Anticommuting sets for the Ising model in a tilted field on an infinite decorated chain of three sites per cell

Each site has a spin ½ with Pauli matrices X, Y, Z, and a string is a product of these. H is the sum of h over all shifts of the site numbers by multiples of 3. Enclose the ground-state energy per cell, e₀, for
  (a) h = Z₁Z₃ + 3Z₂Z₃ + Z₂Z₄ + 3Z₃Z₅ − 5X₁ − X₂ − 3X₃ − Z₁ − Z₂ − 2Z₃
  (b) h = Z₁Z₃ + Z₂Z₃ + 2Z₂Z₄ + 2Z₃Z₅ − 4X₁ − 4X₂ − 4X₃ − Z₁ − Z₂ − Z₃
  (c) h = −3Z₁Z₃ − Z₂Z₃ − 3Z₂Z₄ − 4Z₃Z₅ − X₁ − X₂ − X₃ − Z₁ − Z₂ − Z₃

Bounds are rounded outwards (lower ones down, upper ones up). Percentages come from the rounded numbers as printed.

(a) Giving each term its own lowest eigenvalue, e₀ ≥ −21. After averaging the state over shifts, a string and its shifts have the same mean. These terms anticommute:
  Z₁Z₃ with X₁, X₃
  Z₂Z₃ with X₂, X₃
  Z₂Z₄ with X₂, X₄
  Z₃Z₅ with X₃, X₅
  X₁ with Z₁
  X₂ with Z₂
  X₃ with Z₃
A sum Σ aP of mutually anticommuting strings squares to Σ a², so it is at least −√(Σ a²). Splitting the terms into such groups,
  −5X₁ − Z₁ ≥ −√(25 + 1) = −√26
  −X₂ + 3Z₂Z₃ ≥ −√(1 + 9) = −√10
  −3X₃ + 3Z₃Z₅ ≥ −√(9 + 9) = −3√2
  −Z₂ − 2Z₃ + Z₁Z₃ + Z₂Z₄ ≥ −5 (term by term)
and e₀ ≥ −5 − 3√2 − √10 − √26 ≥ −17.5040.

Putting a = ⟨P⟩ gives Σ⟨P⟩² ≤ 1 on any such set. These inequalities can be added with weights, even where the sets overlap. The weighted sets
  2 × {X₁, Z₁}
  1 × {X₂, Z₂}
  2 × {X₃, Z₃}
  2 × {Z₁Z₃, X₁}
  1 × {Z₂Z₃, X₂}
  2 × {Z₂Z₃, X₃}
  2 × {Z₂Z₄, X₄}
  3 × {Z₃Z₅, X₃}
add up to 2⟨Z₁Z₃⟩² + 3⟨Z₂Z₃⟩² + 2⟨Z₂Z₄⟩² + 3⟨Z₃Z₅⟩² + 6⟨X₁⟩² + 2⟨X₂⟩² + 7⟨X₃⟩² + 2⟨Z₁⟩² + ⟨Z₂⟩² + 2⟨Z₃⟩² ≤ 15. By Cauchy–Schwarz, with each squared coupling divided by its coefficient in that sum,
  ⟨h⟩² ≤ 15·(1/2 + 9/3 + 1/2 + 9/3 + 25/6 + 1/2 + 9/7 + 1/2 + 1 + 4/2) = 3455/14,
so e₀ ≥ −15.7095.

For an upper bound, take these blocks side by side (unnormalized, with Z = 1 on ↑), repeated every three sites:
  5|↑⟩ + 4|↓⟩ on site 1, with ⟨X₁⟩ = 40/41, ⟨Z₁⟩ = 9/41
  |↑⟩ + 7|↓⟩ on site 2, with ⟨X₂⟩ = 7/25, ⟨Z₂⟩ = −24/25
  5|↑⟩ + |↓⟩ on site 3, with ⟨X₃⟩ = 5/13, ⟨Z₃⟩ = 12/13
A term's mean is the product of its parts' means in the blocks. This gives ⟨h⟩ = (9/41)·(12/13) + 3·(−24/25)·(12/13) + (−24/25)·(9/41) + 3·(12/13)·(−24/25) − 5·(40/41) − 7/25 − 3·(5/13) − 9/41 + 24/25 − 2·(12/13) ≤ −12.7425.

Hence −15.7095 ≤ e₀ ≤ −12.7425, a gap of 23% of the trial energy's depth below the spectrum's mean (at 0). A ring of 12 sites gives −12.775 (uncertified).

(b) Term by term, e₀ ≥ −21. Grouping the terms,
  −4X₁ − Z₁ ≥ −√(16 + 1) = −√17
  −4X₂ + 2Z₂Z₄ ≥ −√(16 + 4) = −2√5
  −4X₃ + 2Z₃Z₅ ≥ −√(16 + 4) = −2√5
  −Z₂ − Z₃ + Z₁Z₃ + Z₂Z₃ ≥ −4 (term by term)
and e₀ ≥ −4 − 4√5 − √17 ≥ −17.0674.

The weighted sets
  1 × {X₁, Z₁}
  1 × {X₂, Z₂}
  1 × {X₃, Z₃}
  1 × {Z₁Z₃, X₁}
  1 × {Z₂Z₃, X₂}
  1 × {Z₂Z₄, X₂}
  1 × {Z₂Z₄, X₄}
  2 × {Z₃Z₅, X₃}
add up to ⟨Z₁Z₃⟩² + ⟨Z₂Z₃⟩² + 2⟨Z₂Z₄⟩² + 2⟨Z₃Z₅⟩² + 3⟨X₁⟩² + 3⟨X₂⟩² + 3⟨X₃⟩² + ⟨Z₁⟩² + ⟨Z₂⟩² + ⟨Z₃⟩² ≤ 9. By Cauchy–Schwarz,
  ⟨h⟩² ≤ 9·(1 + 1 + 4/2 + 4/2 + 16/3 + 16/3 + 16/3 + 1 + 1 + 1) = 225,
so e₀ ≥ −15.

For an upper bound, take the state, repeated every three sites:
  2|↑↑↑⟩ + 2|↑↑↓⟩ + 3|↑↓↑⟩ + 2|↑↓↓⟩ + 2|↓↑↑⟩ + 2|↓↑↓⟩ + 2|↓↓↑⟩ + |↓↓↓⟩ on sites 3, 5 and 7, with ⟨X₃⟩ = ⟨X₅⟩ = ⟨X₇⟩ = 16/17, ⟨Z₃⟩ = ⟨Z₇⟩ = 4/17, ⟨Z₅⟩ = −1/17, ⟨Z₃Z₅⟩ = ⟨Z₅Z₇⟩ = −4/17
This gives ⟨h⟩ = (4/17)·(4/17) + (−1/17)·(4/17) + 2·(−4/17) + 2·(−4/17) − 4·(16/17) − 4·(16/17) − 4·(16/17) − 4/17 + 1/17 − 4/17 = −3643/289 ≤ −12.6055.

Hence −15 ≤ e₀ ≤ −12.6055, a gap of 19% of the trial energy's depth below the spectrum's mean (at 0). A ring of 12 sites gives −12.802.

(c) Term by term, e₀ ≥ −17. Grouping the terms,
  −X₁ − 3Z₁Z₃ ≥ −√(1 + 9) = −√10
  −X₂ − 3Z₂Z₄ ≥ −√(1 + 9) = −√10
  −X₃ − 4Z₃Z₅ ≥ −√(1 + 16) = −√17
  −Z₁ − Z₂ − Z₃ − Z₂Z₃ ≥ −4 (term by term)
and e₀ ≥ −4 − 2√10 − √17 ≥ −14.4477.

The weighted sets
  1 × {X₁, Z₁}
  1 × {X₂, Z₂}
  1 × {X₃, Z₃}
  3 × {Z₁Z₃, X₁}
  1 × {Z₂Z₃, X₂}
  2 × {Z₂Z₄, X₂}
  1 × {Z₂Z₄, X₄}
  4 × {Z₃Z₅, X₃}
add up to 3⟨Z₁Z₃⟩² + ⟨Z₂Z₃⟩² + 3⟨Z₂Z₄⟩² + 4⟨Z₃Z₅⟩² + 5⟨X₁⟩² + 4⟨X₂⟩² + 5⟨X₃⟩² + ⟨Z₁⟩² + ⟨Z₂⟩² + ⟨Z₃⟩² ≤ 14. By Cauchy–Schwarz,
  ⟨h⟩² ≤ 14·(9/3 + 1 + 9/3 + 16/4 + 1/5 + 1/4 + 1/5 + 1 + 1 + 1) = 2051/10,
so e₀ ≥ −14.3214.

For an upper bound, start from the uniform mixture with X₁ = Z₃ = Z₃Z₅ = 1, repeated every three sites. With c = cos θ and s = sin θ, U = exp(iθG/2) has U†PU = cP + i·sPG if P anticommutes with G. Apply U, with all its repeats, in turn for
  G = Y₁, c₁ = 3/5, s₁ = 4/5
  G = Y₁Z₃, c₂ = 15/17, s₂ = 8/17
Only products of the fixed strings have nonzero means in the starting state, so ⟨Z₁Z₃⟩ = ⟨Z₂Z₄⟩ = ⟨Z₁⟩ = s₁c₂ + c₁s₂ = 84/85, ⟨Z₂Z₃⟩ = ⟨Z₃Z₅⟩ = ⟨Z₂⟩ = ⟨Z₃⟩ = 1, ⟨X₁⟩ = c₁c₂ − s₁s₂ = 13/85, ⟨X₂⟩ = ⟨X₃⟩ = 0. This gives ⟨h⟩ = −3·(84/85) − 1 − 3·(84/85) − 4 − 13/85 − 84/85 − 1 − 1 = −1196/85 ≤ −14.0705.

Hence −14.3214 ≤ e₀ ≤ −14.0705, a gap of 1.8% of the trial energy's depth below the spectrum's mean (at 0). A ring of 12 sites gives −14.183.